O(3) quantum rotors on the nbo net

Each site of the infinite nbo net (the face and edge centres of a cubic lattice, with square-planar bonds) has a unit vector n with 3 components, whose squared angular momentum L² has levels l(l + 1). A site has 4 neighbours.
H = ½ Σ L_i² − (3/2) Σ_⟨ij⟩ n_i·n_j.
Bound the ground-state energy per site, e.

Bounds are rounded outwards (lower ones down, upper ones up). Gaps come from the printed bounds.

Write the coupling as −3n·γn, where the matrix γ has 1/4 on bonds. Then −1 ≤ γ ≤ 1, and dropping L² gives e ≥ −3. Next give each bond the share |γ_ij| of its ends' kinetic energy. Its ground state is rotation invariant, and there it is |γ_ij| times the pendulum L² − 6 cos θ, with cos θ = n_i·n_j, which is tridiagonal on the zonal harmonics C_l, since cos θ C_l = ((l + 1)C_(l+1) + l C_(l−1))/(2l + 1). Its off-diagonal entries are negative, so putting any positive numbers in place of the C_l bounds it by the least ratio of a row's value to its C_l. Successive ratios C_l/C_(l−1) = 0.51, 0.285, 0.177, 0.136, 1, 1, … give at least −3.062. The shares add up to ½ per site, so e ≥ −1.531.

Completing a square gives L_i² ≥ div F_i − F_i² for any tangent field F_i. For a matrix B = b(γ), let F_i be the part of (Bn)_i tangent to the sphere, and s = n_i·(Bn)_i. Then L_i² ≥ 2(B_ii − s) + s² − (Bn)_i², and s² − 2s ≥ −1. What is left of H is a quadratic form in unit vectors, which its extreme eigenvalue bounds, so
e ≥ tr b − 1/2 − ½ max(b² + 6γ),
with the trace taken per site and the maximum over −1 ≤ γ ≤ 1. Closed walks give tr γ² = 4/4² = 1/4, tr γ⁴ = 28/4⁴ and tr γ⁶ = 248/4⁶, while tr γ = tr γ³ = tr γ⁵ = 0.
b = 2.04 − 1.47γ has tr b = 2.04 and b² + 6γ = 4.1616 + 0.0024γ + 2.1609γ² ≤ 6.325, so e ≥ −1.623.
b = 2.43 − 1.46γ − 0.71γ² has tr b = 2.2525 and b² + 6γ = 5.9049 − 1.0956γ − 1.319γ² + 2.0732γ³ + 0.5041γ⁴ ≤ 6.068, so e ≥ −1.282.
b = 2.46 − 1.22γ − 0.62γ² − 0.41γ³ has tr b = 2.305 and b² + 6γ = 6.0516 − 0.0024γ − 1.562γ² − 0.5044γ³ + 1.3848γ⁴ + 0.5084γ⁵ + 0.1681γ⁶ ≤ 6.052, so e ≥ −1.221.
The spherical model's b = √(6 − 6γ) has tr b ≥ 2.3561 by Gauss quadrature, so e ≥ −1.144, which is the spin-wave energy less 1/2.

From above, independent rotors with |ψ|² = exp(κ cos θ) have ⟨cos θ⟩ = m(κ) = coth κ − 1/κ and energy ¼κm − 3m². At κ = 4.3, m = 0.7678 and e ≤ −0.943. If |ψ|² is the distribution of the directions of correlated Gaussian vectors, the bound is only −0.669.

The table collects the lower bounds, by the degree of b. Gaps to −0.943 are relative to the best trial state's |e|, 0.943.
method | e ≥ | gap | seconds
single bonds | −1.531 | 62% | –
degree 1 | −1.623 | 72% | 0.007
degree 2 | −1.282 | 36% | 0.02
degree 3 | −1.221 | 29% | 0.009
degree 5 | −1.161 | 23% | 0.05
degree 8 | −1.148 | 22% | 0.07
square root | −1.144 | 21% | 0.1
So −1.144 ≤ e ≤ −0.943. Second-order perturbation theory gives −(2 × 9/4)/6 ≈ −0.750, above a trial state. Spin waves give −3 + 2.356 ≈ −0.64, above a trial state.

With N components, the coupling scaled as N(N − 1), and the better lower bound's gap relative to the size of the upper bound:
N | factor | e ≥ (bonds) | e ≥ (square root) | e ≤ | state | gap
2 | 1/3 | −0.536 | −0.445 | −0.352 | product | 26%
5 | 10/3 | −4.93 | −3.40 | −2.86 | product | 19%
9 | 12 | −17.32 | −11.36 | −9.69 | product | 17%
16 | 40 | −57.00 | −36.37 | −33.09 | Gaussian | 9.9%
32 | 496/3 | −233.80 | −146.54 | −139.79 | Gaussian | 4.8%